The order of the low levels of He₂H₃⁵⁺ (centred square, R = 1 bohr)

Two electrons move in the continuum around fixed nuclei: He(1), H(2), He(2) and H(3) go round a square, at a distance R from H(1) at its centre, where R = 1. In atomic units Ĥ = h₁ + h₂ + 1/r₁₂, with h = −∇²/2 − 1/r_H(1) − 2/r_He(1) − 1/r_H(2) − 2/r_He(2) − 1/r_H(3). Energies omit the nuclear repulsion, 2·1/1 + 2·2/1 + 4·2/1.4142 + 1/2 + 4/2 ≈ 14.157. The point group is D2h, with H(1) at (0, 0, 0), He(1) at (1.00, 0, 0) and H(2) at (0, 1.00, 0) and the others placed by symmetry. Levels are numbered 1¹Ag, 2¹Ag, … in each sector. How much of their order can be proved?

Bounds are rounded outwards (lower ones down, upper ones up). Gaps come from the printed numbers.

The states of h below −1.28 are counted by the eigenvalues above 1 of its Birman–Schwinger kernel. Expanding that in 1925 Sturmians, with a bound on the rest, shows that eigenvalue number 28 is at most 0.976, so there are only 27: 7×ag + 5×b₃u + 4×b₂u + 4×b₁u + 2×b₁g + 2×b₂g + 2×b₃g + au. Gaussian orbitals |i⟩ approximate those, and 2×b₂u + 4×ag + 2×b₃u + b₁u + b₁g + b₂g + b₃g more allow for correlation. Bounds on their residuals prove h ≥ Σ eᵢ|i⟩⟨i| − 1.28(1 − P), where P projects on all 39. These are the main ones used below, with their radius about the centre of charge, their mean inverse distance from each kind of centre (which shows where they sit) and their e:

orbital | √⟨r²⟩ | ⟨1/r_H(1)⟩ | ⟨1/r_He(1)⟩ | ⟨1/r_H(2)⟩ | e
1ag | 0.926 | 1.55 | 1.15 | 0.91 | −6.161
1b₃u | 1.18 | 1.00 | 1.42 | 0.72 | −5.126
1b₂u | 1.28 | 0.96 | 0.73 | 1.11 | −4.051
2ag | 1.35 | 1.07 | 1.14 | 0.81 | −3.569
1b₁u | 1.4 | 0.90 | 0.71 | 0.70 | −3.435
3ag | 1.8 | 0.88 | 0.62 | 0.75 | −2.922
1b₁g | 1.8 | 0.66 | 0.67 | 0.64 | −2.591
1b₂g | 1.9 | 0.63 | 0.65 | 0.54 | −2.437
2b₃u | 2.4 | 0.53 | 0.59 | 0.46 | −2.264

Without repulsion a configuration has its bare energy, the sum of its e. A state with an electron outside P is only known to lie above −6.161 − 1.28 = −7.441, a ceiling on every bound from these orbitals. Bazley's projection restores part of the repulsion: by Cauchy–Schwarz, 1/r₁₂ is at least the operator that is (Q r₁₂ Q)⁻¹ on a set Q of configurations and 0 elsewhere, so that replacement lowers every level. Here Q holds all 1521 products, and the true Ĥ in the same space gives upper bounds (34 s). Each gap is relative to the level's distance below the one-electron ion at −6.159.

level | leading configuration (uncertified) | its bare energy | lower | upper | gap
1¹Ag | (1ag)² 96% | −6.161 − 6.161 = −12.322 | −11.361 | −11.319 | 0.81%
1³B₃u | 1ag 1b₃u 99% | −6.161 − 5.126 = −11.287 | −10.642 | −10.633 | 0.20%
1¹B₃u | 1ag 1b₃u 97% | −6.161 − 5.126 = −11.287 | −10.188 | −10.117 | 1.8%
1³B₂u | 1ag 1b₂u 99% | −6.161 − 4.051 = −10.212 | −9.535 | −9.522 | 0.39%
2¹Ag | (1b₃u)² 79% | −5.126 − 5.126 = −10.252 | −9.437 | −9.396 | 1.3%
1¹B₂u | 1ag 1b₂u 97% | −6.161 − 4.051 = −10.212 | −9.353 | −9.310 | 1.4%
1³Ag | 1ag 2ag 99% | −6.161 − 3.569 = −9.730 | −9.021 | −9.004 | 0.60%
1³B₁u | 1ag 1b₁u 98% | −6.161 − 3.435 = −9.596 | −8.949 | −8.924 | 0.90%
1¹B₁u | 1ag 1b₁u 96% | −6.161 − 3.435 = −9.596 | −8.839 | −8.779 | 2.3%
3¹Ag | 1ag 2ag 77% | −6.161 − 3.569 = −9.730 | −8.756 | −8.675 | 3.2%
1¹B₁g | 1b₃u 1b₂u 86% | −5.126 − 4.051 = −9.177 | −8.528 | −8.513 | 0.64%
1³B₁g | 1b₃u 1b₂u 97% | −5.126 − 4.051 = −9.177 | −8.518 | −8.505 | 0.55%
2³Ag | 1ag 3ag 98% | −6.161 − 2.922 = −9.083 | −8.516 | −8.503 | 0.55%
4¹Ag | 1ag 3ag 92% | −6.161 − 2.922 = −9.083 | −8.432 | −8.395 | 1.7%
2³B₁g | 1ag 1b₁g 96% | −6.161 − 2.591 = −8.752 | −8.172 | −8.155 | 0.85%
1¹B₂g | 1ag 1b₂g 68% | −6.161 − 2.437 = −8.598 | −8.098 | −8.088 | 0.52%
2¹B₁g | 1ag 1b₁g 83% | −6.161 − 2.591 = −8.752 | −8.097 | −8.054 | 2.3%
2³B₃u | 1b₃u 2ag 98% | −5.126 − 3.569 = −8.695 | −8.083 | −8.067 | 0.84%
1³B₂g | 1ag 1b₂g 82% | −6.161 − 2.437 = −8.598 | −8.066 | −8.052 | 0.74%
3³B₃u | 1ag 2b₃u 97% | −6.161 − 2.264 = −8.425 | −7.970 | −7.961 | 0.50%

The same calculation puts every other level at −7.951 or above, so exactly 10·1 + 10·3 = 40 states lie lower, counting each level's spin and spatial degeneracy. The proved order is 1¹Ag < 1³B₃u < 1¹B₃u < 1³B₂u < 2¹Ag < 1¹B₂u < 1³Ag < 1³B₁u < 1¹B₁u < 3¹Ag < {1¹B₁g, 1³B₁g, 2³Ag} < 4¹Ag < 2³B₁g < {1¹B₂g, 2¹B₁g, 2³B₃u, 1³B₂g} < 3³B₃u, with chains of overlapping enclosures in braces. Within braces, 1¹B₂g lies below 2³B₃u; 2³B₃u lies below 1³B₂g. Repulsion puts 1¹B₁u below 3¹Ag, although 1ag 1b₁u starts 0.134 above 1ag 2ag.

Separate Temple–Lehmann bounds with correlated Gaussians narrow 1¹Ag to [−11.3233601, −11.3233420], 1³B₃u to [−10.63363930, −10.63363273], 1¹B₃u to [−10.1244399, −10.1244195], 2¹Ag to [−9.40121, −9.40036], 3¹Ag to [−8.6879, −8.6854] and 4¹Ag to [−8.4040, −8.4004].

Where one configuration makes up at least half of both a triplet and a singlet of the same symmetry, the best of these enclosures test Hund's rule. The means are those of the pure configuration in each spin:

configuration | levels | ⟨r₁₂⟩ | ⟨1/r₁₂⟩ | singlet − triplet | lower level
1ag 1b₃u | 1³B₃u, 1¹B₃u | 1.69, 1.04 | 0.668, 1.27 | [0.50919283, 0.50921980] | triplet
1ag 1b₂u | 1³B₂u, 1¹B₂u | 1.62, 1.32 | 0.707, 0.971 | [0.169, 0.225] | triplet
1ag 2ag | 1³Ag, 3¹Ag | 1.54, 1.45 | 0.745, 1.02 | [0.3161, 0.3356] | triplet
1ag 1b₁u | 1³B₁u, 1¹B₁u | 1.67, 1.46 | 0.693, 0.880 | [0.085, 0.170] | triplet
1b₃u 1b₂u | 1³B₁g, 1¹B₁g | 1.65, 1.62 | 0.692, 0.755 | [−0.023, 0.005] | undecided
1ag 3ag | 2³Ag, 4¹Ag | 1.92, 1.86 | 0.603, 0.748 | [0.0990, 0.1156] | triplet
1ag 1b₁g | 2³B₁g, 2¹B₁g | 1.90, 1.87 | 0.617, 0.688 | [0.058, 0.118] | triplet
1ag 1b₂g | 1³B₂g, 1¹B₂g | 1.97, 1.94 | 0.597, 0.653 | [−0.046, −0.022] | singlet